A ladder of bounds on the lowest ¹A₁′, ³E′ and ¹E′ levels of H₆⁴⁺ (triangle with its midpoints, R = 2 bohr)

Two electrons move in the continuum around fixed nuclei: H(1), H(2) and H(3) form an equilateral triangle of side 2R, and H(4), H(5) and H(6) are the midpoints of the sides opposite them, in that order, where R = 2. In atomic units Ĥ = h₁ + h₂ + 1/r₁₂, with h = −∇²/2 − 1/r_H(1) − 1/r_H(2) − 1/r_H(3) − 1/r_H(4) − 1/r_H(5) − 1/r_H(6). Energies omit the nuclear repulsion, 9·1/2 + 3·1/3.464 + 3·1/4 ≈ 6.116. The point group is D3h, with H(1) at (2.31, 0, 0) and H(4) at (−1.15, 0, 0) and the others placed by symmetry. In each of the sectors ¹A₁′ (totally symmetric), ³E′ (transforming like x) and ¹E′, the levels are E₀ ≤ E₁ ≤ …, with each multiplet counted once. Enclose E₀.

Bounds are rounded outwards (lower ones and ρ down, upper ones up). Percentage gaps come from the printed numbers.

The simplest bound unites the centres. With the hydrogen-like g_A = −∇²/2 − 6/r_A, h = (1/6)g_H(1) + (1/6)g_H(2) + (1/6)g_H(3) + (1/6)g_H(4) + (1/6)g_H(5) + (1/6)g_H(6), so dropping the repulsion and filling each g's shells gives at least −36 for singlets (1s²) and −22.5 for triplets (1s 2s). The states of h below −1.1 are counted by the eigenvalues above 1 of its Birman–Schwinger kernel. Expanding that in 1224 Sturmians, with a bound on the rest, shows that eigenvalue number 16 is at most 0.974, so there are only 15: 4×a₁′ + 3×e′ + 2×a₂″ + e″ + a₂′. Gaussian orbitals |i⟩ approximate those, and 3×a₁′ + 2×e′ + e″ + a₂′ more allow for correlation. Bounds on their residuals prove h ≥ Σ eᵢ|i⟩⟨i| − 1.1(1 − P), where P projects on all 25. These are the main ones used below, with their radius about the centre of charge, their mean inverse distance from each kind of centre (which shows where they sit) and their e:

orbital | √⟨r²⟩ | ⟨1/r_H(1)⟩ | ⟨1/r_H(4)⟩ | e
1a₁′ | 1.46 | 0.45 | 0.78 | −3.0402
1e′ | 1.94 | 0.50 | 0.66 | −2.4692
2a₁′ | 2.55 | 0.55 | 0.48 | −1.9097
2e′ | 2.36 | 0.52 | 0.57 | −1.9031
3a₁′ | 3.0 | 0.34 | 0.38 | −1.4136
3e′ | 3.3 | 0.34 | 0.41 | −1.3507

¹A₁′ has 7·8/2 (a₁′⊗a₁′) + 5·6/2 (e′⊗e′) + 2·3/2 (a₂″⊗a₂″) + 2·3/2 (e″⊗e″) + 2·3/2 (a₂′⊗a₂′) = 52 configurations. ³E′ has 7·5 (a₁′⊗e′) + 5·4/2 (e′⊗e′) + 5·2 (e′⊗a₂′) + 2·2 (a₂″⊗e″) + 2·1/2 (e″⊗e″) = 60 configurations. ¹E′ has 7·5 (a₁′⊗e′) + 5·6/2 (e′⊗e′) + 5·2 (e′⊗a₂′) + 2·2 (a₂″⊗e″) + 2·3/2 (e″⊗e″) = 67 configurations. Without repulsion a configuration has its bare energy, the sum of its e. A state with an electron outside P is only known to lie above −3.0402 − 1.1 = −4.1402, a ceiling on every bound from these orbitals. Bazley's projection restores part of the repulsion: by Cauchy–Schwarz, 1/r₁₂ is at least the operator that is (Q r₁₂ Q)⁻¹ on a set Q of configurations and 0 elsewhere, so that replacement lowers every level.

Alone in Q, a configuration is lifted by 1/⟨r₁₂⟩, which is less than its true ⟨1/r₁₂⟩, while the others stay at their bare energies. The lowest few are:

sector | configuration | bare | ⟨r₁₂⟩ | bare + 1/⟨r₁₂⟩ | ⟨1/r₁₂⟩
¹A₁′ | (1a₁′)² | −3.0402 − 3.0402 = −6.0804 | 1.891 | −5.55 | 0.683
¹A₁′ | 1a₁′ 2a₁′ | −3.0402 − 1.9097 = −4.9499 | 2.654 | −4.57 | 0.532
¹A₁′ | (1e′)² | −2.4692 − 2.4692 = −4.9384 | 2.436 | −4.53 | 0.600
¹A₁′ | 1a₁′ 3a₁′ | −3.0402 − 1.4136 = −4.4538 | 3.085 | −4.13 | 0.398
³E′ | 1a₁′ 1e′ | −3.0402 − 2.4692 = −5.5094 | 2.615 | −5.13 | 0.435
³E′ | 1a₁′ 2e′ | −3.0402 − 1.9031 = −4.9433 | 2.620 | −4.56 | 0.439
³E′ | 1a₁′ 3e′ | −3.0402 − 1.3507 = −4.3909 | 3.395 | −4.10 | 0.353
³E′ | 1e′ 2a₁′ | −2.4692 − 1.9097 = −4.3789 | 3.185 | −4.06 | 0.386
¹E′ | 1a₁′ 1e′ | −3.0402 − 2.4692 = −5.5094 | 1.868 | −4.97 | 0.701
¹E′ | 1a₁′ 2e′ | −3.0402 − 1.9031 = −4.9433 | 2.530 | −4.55 | 0.538
¹E′ | (1e′)² | −2.4692 − 2.4692 = −4.9384 | 2.524 | −4.54 | 0.520
¹E′ | 1a₁′ 3e′ | −3.0402 − 1.3507 = −4.3909 | 3.360 | −4.09 | 0.407

With Q made of all configurations of the lowest orbitals (23 s in all), each sector's first two levels are bounded as follows:

orbitals | size of Q in ¹A₁′ | E₀ ≥ | E₁ ≥ | size of Q in ³E′ | E₀ ≥ | E₁ ≥ | size of Q in ¹E′ | E₀ ≥ | E₁ ≥
1 | 1 | −5.5515 | −4.9499 | 0 | −5.5094 | −4.9433 | 0 | −5.5094 | −4.9433
3 | 2 | −5.5318 | −4.9499 | 1 | −5.1271 | −4.9433 | 2 | −4.9741 | −4.9433
4 | 4 | −5.5179 | −4.5655 | 2 | −5.1174 | −4.9433 | 3 | −4.9741 | −4.9433
6 | 6 | −5.5145 | −4.5585 | 5 | −5.1118 | −4.5556 | 7 | −4.9564 | −4.6084
9 | 8 | −5.5111 | −4.5580 | 6 | −5.1111 | −4.5556 | 9 | −4.9537 | −4.6081
15 | 21 | −5.5043 | −4.5452 | 20 | −5.1049 | −4.5478 | 24 | −4.9390 | −4.6017
20 | 35 | −5.4963 | −4.5220 | 42 | −5.0995 | −4.5358 | 48 | −4.9302 | −4.5947
25 | 52 | −5.4931 | −4.5204 | 60 | −5.0984 | −4.5325 | 67 | −4.9256 | −4.5935

For a normalized ψ of K symmetrized correlated Gaussians, λ = ⟨Ĥ⟩ is an upper bound and r = (Ĥ − λ)ψ is the residual. If λ < ρ ≤ E₁, then (Ĥ − E₀)(Ĥ − ρ) ≥ 0, which gives Temple's E₀ ≥ λ − ‖r‖²/(ρ − λ). Even with half its kinetic energy, h is certified to stay above −3.7. So with T the electrons' kinetic energy and any s > 0, Ĥ + c ≥ (T + s)/2 for c = 7.4 + s/2. Dividing the product by Ĥ + c discounts the residual's short wavelengths, and gives the weighted bound E₀ ≥ λ − μ(ρ + c)/(ρ − λ) for a certified μ ≥ 2⟨r|(T + s)⁻¹|r⟩. Both norms are rounded up far enough to cover the rounding of λ.

¹A₁′ has ρ = −4.521, s = 1 and c = 7.9:

K | λ | ‖r‖² | μ | Temple's bound | weighted bound | seconds
2 | −5.427 | 0.888 | 0.0989 | −6.408 | −5.796 | 0.1
4 | −5.454 | 0.647 | 0.0481 | −6.148 | −5.629 | 0.2
8 | −5.4694 | 0.445 | 0.0132 | −5.939 | −5.5165 | 0.7
16 | −5.4736 | 0.236 | 0.00376 | −5.722 | −5.4870 | 1.5
32 | −5.47490 | 0.122 | 0.000638 | −5.603 | −5.47716 | 6.4
64 | −5.475114 | 0.0457 | 8.20×10⁻⁵ | −5.5231 | −5.475405 | 22
128 | −5.4751406 | 0.0189 | 9.53×10⁻⁶ | −5.4950 | −5.4751744 | 81

In the last row ρ − λ = 0.9541406, so the weighted bound subtracts 9.53×10⁻⁶·3.379/0.9541406 ≤ 0.0000338.

³E′ has ρ = −4.533, s = 1 and c = 7.9:

K | λ | ‖r‖² | μ | Temple's bound | weighted bound | seconds
2 | −4.988 | 0.922 | 0.155 | −7.02 | −6.135 | 0.1
4 | −5.053 | 0.835 | 0.0751 | −6.66 | −5.540 | 0.3
8 | −5.080 | 0.586 | 0.0271 | −6.16 | −5.247 | 0.7
16 | −5.0891 | 0.352 | 0.00869 | −5.723 | −5.1418 | 2.1
32 | −5.0922 | 0.173 | 0.00186 | −5.402 | −5.1034 | 7.0
64 | −5.09286 | 0.0891 | 0.000354 | −5.253 | −5.09499 | 22
128 | −5.092977 | 0.0351 | 4.49×10⁻⁵ | −5.1557 | −5.093247 | 77

In the last row ρ − λ = 0.559977, so the weighted bound subtracts 4.49×10⁻⁵·3.367/0.559977 ≤ 0.000270.

¹E′ has ρ = −4.594, s = 1 and c = 7.9:

K | λ | ‖r‖² | μ | Temple's bound | weighted bound | seconds
2 | −4.788 | 0.943 | 0.173 | −9.65 | −7.737 | 0.2
4 | −4.845 | 0.871 | 0.100 | −8.32 | −6.163 | 0.4
8 | −4.879 | 0.627 | 0.0437 | −7.08 | −5.386 | 0.8
16 | −4.895 | 0.478 | 0.0154 | −6.49 | −5.065 | 2.1
32 | −4.9001 | 0.252 | 0.00412 | −5.724 | −4.9446 | 6.1
64 | −4.90160 | 0.124 | 0.000633 | −5.305 | −4.90841 | 21
128 | −4.90181 | 0.0493 | 9.91×10⁻⁵ | −5.062 | −4.90288 | 74

In the last row ρ − λ = 0.30781, so the weighted bound subtracts 9.91×10⁻⁵·3.306/0.30781 ≤ 0.00107.

Here are the lower bounds together. In brackets is each one's gap to the best upper bound, relative to the ionization energy (the ion's ground energy, from a separate trial function, less this level's upper bound: −3.040 + 5.475 = 2.435 for ¹A₁′, −3.040 + 5.092 = 2.052 for ³E′, −3.040 + 4.901 = 1.861 for ¹E′).

method | ¹A₁′ | ³E′ | ¹E′
united centres | −36 (1254%) | −22.5 (848%) | −36 (1671%)
bare | −6.0804 (25%) | −5.5094 (20%) | −5.5094 (33%)
Bazley, one configuration | −5.5515 (3.1%) | −5.1271 (1.7%) | −4.9742 (3.9%)
Bazley, 25 orbitals | −5.4931 (0.74%) | −5.0984 (0.26%) | −4.9256 (1.3%)
Temple | −5.4950 (0.82%) | −5.1557 (3.1%) | −5.062 (8.6%)
weighted | −5.4751744 (0.0014%) | −5.093247 (0.013%) | −4.90288 (0.057%)
E₀ ∈ | [−5.4751744, −5.4751406] | [−5.093247, −5.092977] | [−4.90288, −4.90181]

³E′ − ¹A₁′ is in [0.3818936, 0.3821974], and the first row whose bound on ³E′ proves that order is "Bazley, one configuration". ¹E′ − ¹A₁′ is in [0.5722606, 0.5733644], and the first row whose bound on ¹E′ proves that order is "Bazley, one configuration". Adding at least 6.116 for the centres puts ¹A₁′ above 0.640, at least 1.640 above separated ground-state H + H + H⁺ + H⁺ + H⁺ + H⁺ (−1/2 − 1/2 = −1). Adding at least 6.116 for the centres puts ³E′ above 1.022, at least 2.022 above separated ground-state H + H + H⁺ + H⁺ + H⁺ + H⁺. The lowest triplet is ³E′, as the same methods give ³A₁′ ≥ −4.5681, ³A₂′ ≥ −4.5281, ³A₂″ ≥ −4.5272 and at least −4.1402 in every other sector. The last trial functions have these means, which are not bounds (Σ runs over the electrons, and equivalent centres are averaged):

state | kinetic energy | r₁₂ | 1/r₁₂ | Σ1/r_H(1) | Σ1/r_H(4)
¹A₁′ | 1.218 | 2.27 | 0.539 | 0.920 | 1.491
³E′ | 1.543 | 2.83 | 0.397 | 0.963 | 1.381
¹E′ | 1.482 | 2.36 | 0.525 | 0.977 | 1.326